Delsarte–Yudin and Cohn–Woo three-point bounds for 24 particles on the sphere S⁷ with the Yukawa repulsion exp(−1.2r)/r

N = 24 classical particles lie on the unit sphere in ℝ⁸, and r is the chord between two. The energy E sums exp(−1.2r)/r over all 276 pairs, and E₀ is its minimum.

Bounds are rounded outwards (lower ones down, upper ones up). The percentages that pairs and triples leave or close come from the printed bounds.

Write exp(−1.2r)/r as f(t), with t = x·y = 1 − r²/2. The zonal polynomials of S⁷ are P₁ = t, P₂ = (8t² − 1)/7, P₃ = (10t³ − 3t)/7, P₄ = (40t⁴ − 20t² + 1)/21, … By the addition theorem, each structure factor S_k = 1 + (1/12) Σ_pairs P_k(t) is a sum of squares. For h = Σ c_k P_k,
E = 288 c₀ − 12 h(1) + Σ_pairs (f − h) + 12 Σ_(k≥1) c_k S_k,
so E₀ ≥ 288 c₀ − 12 h(1) if h ≤ f and c₁, c₂, … ≥ 0.

Where should h touch f? The uniform moments are ⟨t^j⟩ = 0, 1/8, 0, 3/80, … If S₁ to S_m vanished, a particle's 23 partners would have Σ t^j = 24⟨t^j⟩ − 1 = −1, 2, −1, −1/10, … up to j = m. Rule m, the Gauss or Radau quadrature for these sums, puts w partners at each root t of a polynomial. As f's derivatives are nonnegative, its Hermite interpolant there is an h ≤ f. Each has c_k ≥ 0, and proves E₀ ≥ 12 Σ w f. The last column is the rule's own 1 + Σ w P_(m+1)(t), which no real configuration can make negative. All entries are calculated from the unrounded t and w.
m | polynomial | t (w) | f(t) | lower bound | S_(m+1)
1 | 23t + 1 | −1/23 (23) | 0.1223 | 33.75 | −2.2
2 | (t + 1)(22t − 1) | −1 (1.96), 1/22 (21.04) | 0.04536, 0.1379 | 35.883 | −1.4
3 | 15t² + 7t − 1 | −0.581 (5.23), 0.115 (17.77) | 0.06655, 0.1522 | 36.638 | 1.3
At m = 4, the rule has a root outside (−1, 1). Rule 3 has S₅ = 1.7, S₆ = 0.66, S₇ = 0.70, S₈ = 1.2, S₉ = 1.1, and nothing negative up to k = 16, so by duality those degrees add nothing.

For an explicit h of degree 3, round the nodes to −0.6, −0.6, 0.1, 0.1 (doubled where h is tangent). Calculated unrounded and shown to 5 decimals, f's divided differences are
order 0: 0.06534, 0.06534, 0.14899, 0.14899
order 1: 0.06425, 0.11951, 0.21604
order 2: 0.07894, 0.1379
order 3: 0.08422
h = 0.06534 + 0.06425(t + 0.6) + 0.07894(t + 0.6)² + 0.08422(t + 0.6)²(t − 0.1)
= 0.12927 + 0.17919t + 0.17159t² + 0.08422t³
= 0.15072 + 0.20446 P₁ + 0.15014 P₂ + 0.05895 P₃.
Here f − h = (t + 0.6)²(t − 0.1)² f⁽⁴⁾(ξ)/24 ≥ 0, h(1) = 0.56427 and E₀ ≥ 36.63.

Could real particles follow rule 3? Call its shells A, B. The polynomials ℓ_a = Σ ℓ_ak P_k that are 1 on shell a and 0 on the others are 0.1648 − 1.4367 P₁, 0.8352 + 1.4367 P₁. Sums of their products would be uniform averages, so a pair in shell c, at t, would carry 24 Σ ℓ_ak ℓ_bk P_k(t)/n_k − ℓ_a(1)δ_bc − ℓ_b(1)δ_ac triangles with the other sides a and b, where n_k = 1, 8 counts harmonics. The table uses the unrounded t and ℓ.
ab on c | Gram determinant | count
AA on A | −0.407 | −0.405
AB on A | 0.388 | 4.631
BB on A | 0.62 | 13.143
AA on B | 0.388 | 1.362
AB on B | 0.62 | 3.865
BB on B | 0.964 | 12.909
The count is negative for AA on A. About one particle, each of its B partners would see others at azimuthal cosines −0.602 (×3.865), 0.103 (×12.909), so (from the unrounded values) their structure factors on S⁶ would start 0, 0, 0.25, 1.37, 1.68, 0.61.

For three distinct particles x, y, z let u = x·y, v = x·z, p = y·z − uv and q = (1 − u²)(1 − v²). The zonal polynomials of the azimuths about x become Q₀ = 1, Q₁ = p, Q₂ = (7p² − q)/6, Q₃ = (3p³ − pq)/2, Q₄ = (33p⁴ − 18p²q + q²)/16, Q₅ = (143p⁵ − 110p³q + 15pq²)/48, … Averaged over triples, M_k[i, j] = 22⟨u^i v^j Q_k⟩ + ⟨u^(i+j) (1 − u²)^k⟩ is positive semidefinite, by the same addition theorem, and the Gram determinant requires q ≥ p². A semidefinite program adds this up to total degree D, and interval arithmetic verifies its bound.
D | moments | nearest shells t (w) with w > 0.06, uncertified | lower bound | seconds
6 | 22 | −1 (0.1), −0.57 (5), −0.02 (2.4), 0.13 (15.4) | 36.669 | 0.08
8 | 40 | −0.65 (3.6), −0.21 (3.3), 0.12 (15.6), 0.38 (0.5) | 36.7597 | 0.3
10 | 66 | −0.68 (2), −0.6 (2), −0.01 (11.2), 0.21 (7.7) | 36.7700 | 1.0
12 | 101 | −0.64 (4), 0 (11.8), 0.22 (7.2) | 36.7703 | 3.5
14 | 146 | −0.64 (4), 0 (11.8), 0.22 (7.2) | no gain | 5.0

The best of 1000 numerical descents has, numerically, the same distances around every particle. Its pairs lie at t = −0.745 (×24), −0.509 (×24), 0 (×144), 0.018 (×12), 0.236 (×24), 0.255 (×48), where f = 0.05686, 0.07156, 0.1296, 0.1328, 0.1836, 0.1892 (at the unrounded t). Its verified energy gives 36.7703 ≤ E₀ ≤ 36.8216. Random positions average 44.789, so the correlation energy (the amount that the upper bound saves) is 7.967. Pairs alone leave 2.3% of the correlation energy. Triples close 16.9% of that at D = 6, 66.3% at D = 8, 71.9% at D = 10, 72.1% at D = 12 and 72.1% at D = 14, leaving 0.64%.

At D = 8 the gain over pairs (uncertified) falls to 54% without M₀, 26% without M₁ and 58% without M₂. It stays above 95% without any one of q ≥ p², M₃ and M₄. At D = 12, S₁ to S₅ are 0, 0.0011, 0.0081, 1.5, 1.5 in the relaxed optimum (where 0 means under 10⁻⁴) and 0, 0.0012, 0, 1.7, 1.3 in the trial. On the trial, the certificate's slack comes from penalized triangles (87%), M₂ (7%) and smaller terms (6%). No pair's slack can exceed the gap, so interval bounds on it show that a ground state has every r in [0.34, 0.52] or [0.87, 2].